A nuclear rotor with two frozen quasiparticles at spin 9: bounds from sums of squares

A rigid core with rotational constants a_k = 2, 3, 5 carries a fixed angular momentum j = (11/2, 0, 11/2). Its energy is Σ a_k (S_k − j_k)², less the constant 211.75. On the 19 states of S = 9, with [S_x, S_y] = iS_z,
H = 2 S_x² + 3 S_y² + 5 S_z² − 22 S_x − 55 S_z.
Bound the lowest eigenvalue E.

Bounds are rounded outwards (lower ones down, upper ones up). Gaps and percentages come from the printed numbers, unless stated otherwise.

A coherent state along the unit vector n has ⟨S_x²⟩ = 76.5 n_x² + 4.5, so ⟨H⟩ = 153 n_x² + 229.5 n_y² + 382.5 n_z² − 198 n_x − 495 n_z + 45. At n = (√0.5376, 0, 0.68), E ≤ −177.655. At the unrounded minimum the curvatures of ⟨H⟩/S are 46.98 and 57.45, so harmonic fluctuations would lower its −177.6555 by (√57.45 − √46.98)²/4, to −177.7870 (uncertified). With m the projection on the unrounded best n, the states m = 8 and 7 lie 52.2 and 105 above m = 9, and |⟨9|H|7⟩| ≈ 3.81. Mixing m ≥ 7 gives E ≤ −177.7960, m ≥ 5 gives E ≤ −177.7995 and m ≥ 1 gives E ≤ −177.7996.

Berezin–Lieb. H is an integral over coherent-state projectors, which resolve the identity, of a function found by S_x → 10 n_x and S_x² → 10·10.5 n_x² − 5. So E is at least that function's minimum on the sphere. The function is 210 n_x² + 315 n_y² + 525 n_z² − 220 n_x − 550 n_z − 50. Adding −71.4 (n² − 1) and completing squares, E ≥ −50 + 71.4 − 110²/138.6 − 275²/453.6 ≥ −232.624.

Real squares. Adding −0.49 times the Casimir S_x² + S_y² + S_z² = 90 gives H − 44.1 = 1.51 S_x² + 2.51 S_y² + 4.51 S_z² − 22 S_x − 55 S_z. Completing each square, E ≥ 44.1 − 11²/1.51 − 27.5²/4.51 ≥ −203.716. Equality would need the sharp values S_x ≈ 7.28, S_y = 0 and S_z ≈ 6.10, against ΔS_y ΔS_z ≥ |⟨S_x⟩|/2 ≈ 3.64.

Complex squares are positive too, and bring in the commutators:
A = 1.4415 S_x + 0.8713 iS_y − 9.54185, A†A = 2.07792225 S_x² + 0.75916369 S_y² − 27.50915355 S_x − 1.25597895 S_z + 91.0469014225,
B = 4.4415 S_z − 2.9163 iS_y − 27.06435, B†B = 8.50480569 S_y² + 19.72692225 S_z² − 12.95274645 S_x − 240.41262105 S_z + 732.4790409225.
With −0.5585 times the Casimir,
H − 50.265 = 1.4415 S_x² + 2.4415 S_y² + 4.4415 S_z² − 22 S_x − 55 S_z = A†A/1.4415 + B†B/4.4415 + r S_y² − 9.54185²/1.4415 − 27.06435²/4.4415,
where r = 2.4415 − 0.8713²/1.4415 − 2.9163²/4.4415 ≈ 1.7×10⁻⁶ > 0. So E ≥ 50.265 − 9.54185²/1.4415 − 27.06435²/4.4415 ≥ −177.814.

Diagonalization gives E ≤ −177.799623, which is about 0.144 below the best coherent state's −177.6555. Gaps are shares of that 0.144. The ground state's unrounded moments give ⟨A†A/1.4415⟩ ≈ 0.0093, ⟨B†B/4.4415⟩ ≈ 0.0043 and ⟨r S_y²⟩ ≈ 8.6×10⁻⁶. The harmonic estimate is too high by 8.8%. The best sums of squares of polynomials of degree d in the spin give these bounds, beside the (uncertified) moments of their dual solutions. Each row has its own certificate, which isn't printed, so d = 1 can beat the rounded squares above.
d | operators | E ≥ | gap | ⟨S_x²⟩ | ⟨S_y²⟩ | ⟨S_z²⟩ | ⟨S_x⟩ | ⟨S_z⟩ | time
1 | 4 | −177.813255 | 9.5% | 45.66 | 5.04 | 39.30 | 6.62 | 6.09 | 20 ms
2 | 9 | −177.799624 | 0.00069% | 45.67 | 4.99 | 39.34 | 6.62 | 6.09 | 60 ms
exact | – | −177.799624 | – | 45.67 | 4.99 | 39.34 | 6.62 | 6.09 | –

For other spins, with the linear terms multiplied by S/9, the energy, that scale and each method's gap are below. The row S = 9 uses the figures above, and the others unrounded ones.
S | E ≤ | scale | Berezin–Lieb | real squares | d = 1 | d = 2
2 | −3.746 | 0.00791 | 170416% | 67271% | 76% | ≤0.01%
9/2 | −37.069 | 0.0541 | 52107% | 23372% | 21% | ≤0.01%
9 | −177.799 | 0.144 | 38072% | 17997% | 9.5% | 0.00069%
18 | −770.665 | 0.326 | 33210% | 16118% | 4.5% | ≤0.01%
36 | −3201.998 | 0.689 | 31173% | 15331% | 2.2% | ≤0.01%